An off-centre donor in a flat parabolic wire and a perpendicular magnetic field

The confinement has ω_x = 0.5, and B = 1 lies along z. In effective atomic units and without spin, H = ½(p + A)² + 0.125(x − 2)² − 1/r, with A = (0, x). Enclose E, the second level, in the 2D continuum.

Bounds, including intermediate ones, are rounded outwards (lower ones down, upper ones up). Gaps and percentages come from the printed numbers.

Expanded, H = H₀ − 1/r with H₀ = ½p² + 0.625x² − ½x + x p_y + 0.5. Its normal modes have Ω⁴ − 1.25Ω² = 0, or Ω = 0 and 1.118. So its spectrum starts at E₀ ≈ 0.5590.

Giving 0.06p² to the attraction puts its level n = 3/2 at −(2/9)/0.12. Then H₀ − 0.06p² has Ω⁴ − 1.1Ω² = 0, or Ω = 0 and 1.0488; and a classical minimum of −0.6, so it's at least −0.0756. Together, E ≥ −1.9275.

To prove E ≥ ε, show that H − ε has at most one negative eigenvalue. For a share t of the kinetic energy, write H − ε = [t(p² + λ²)/2 − 1/r] + W. The bracket is diagonal in the Sturmians, which are Coulomb functions with the common exponent λ and ⟨1/r⟩ = 1. Its entries are tλn − 1, with n = radial nodes + |m| + ½, so only the first few are negative. If W ≥ 0, then W ≥ WP(PWP)⁻¹PW for any projector P (Aronszajn), and with P on a few Sturmians that leaves a finite matrix.

Now P takes all Sturmians with n ≤ N. The upper bound is Rayleigh–Ritz's in the same shells, with its own λ, and both are checked in interval arithmetic.
N | functions | λ | t | lower | upper | gap/binding | seconds, given λ
3/2 | 4 | 4 | 0.111 | −1.0 | 0.67 | 3.4 | 0.02
5/2 | 9 | 4 | 0.085 | −0.45 | 0.46 | 1.9 | 0.01
9/2 | 25 | 3 | 0.082 | −0.12 | 0.22 | 0.69 | 0.02
13/2 | 49 | 4 | 0.052 | −0.013 | 0.123 | 0.28 | 0.03
19/2 | 100 | 4 | 0.047 | 0.038 | 0.080 | 0.086 | 0.04
27/2 | 196 | 4 | 0.045 | 0.0632 | 0.06999 | 0.014 | 0.09
39/2 | 400 | 4 | 0.045 | 0.06894 | 0.069132 | 3.9e-4 | 0.3
51/2 | 676 | 4 | 0.045 | 0.0691158 | 0.0691194 | 7.3e-6 | 1
With E₀ ≈ 0.55901699, the binding energy obeys 0.4898975 ≤ E₀ − E ≤ 0.4899012, and relative gaps use its lower end. The earlier lower bound falls short of the best upper one by 408% (shared kinetic energy).

Keeping only the lowest angular momenta, at N = 27/2 and the same λ, with t searched afresh:
max abs(m) | its weight in ψ at N = 51/2 (uncertified) | lower | upper
0 | 0.0383 | −3.2 | 1.7
1 | 0.3088 | −0.69 | 0.50
2 | 0.2280 | −0.31 | 0.33
3 | 0.1971 | −0.10 | 0.19
4 | 0.1170 | −0.027 | 0.134

The best Ritz function's moments (uncertified) are ⟨1/r⟩ ≈ 0.654, ⟨x²⟩ ≈ 2.84, ⟨y²⟩ ≈ 1.44, ⟨x⟩ ≈ 1.45 and ⟨L_z⟩ ≈ −2.30.

Other levels, bounded the same way:
sector | level | lower | upper | level − E ≥ | ≤
all states | 1 | −1.45024 | −1.45021 | −1.51936 | −1.51932

Varying a factor on the confining frequencies:
factor | E₀ | binding at least | at most
0.3 | 0.5056 | 0.65745 | 0.65752
0.7 | 0.5297 | 0.54684 | 0.54692
1 | 0.5590 | 0.48989 | 0.48991
1.4 | 0.6103 | 0.44303 | 0.44354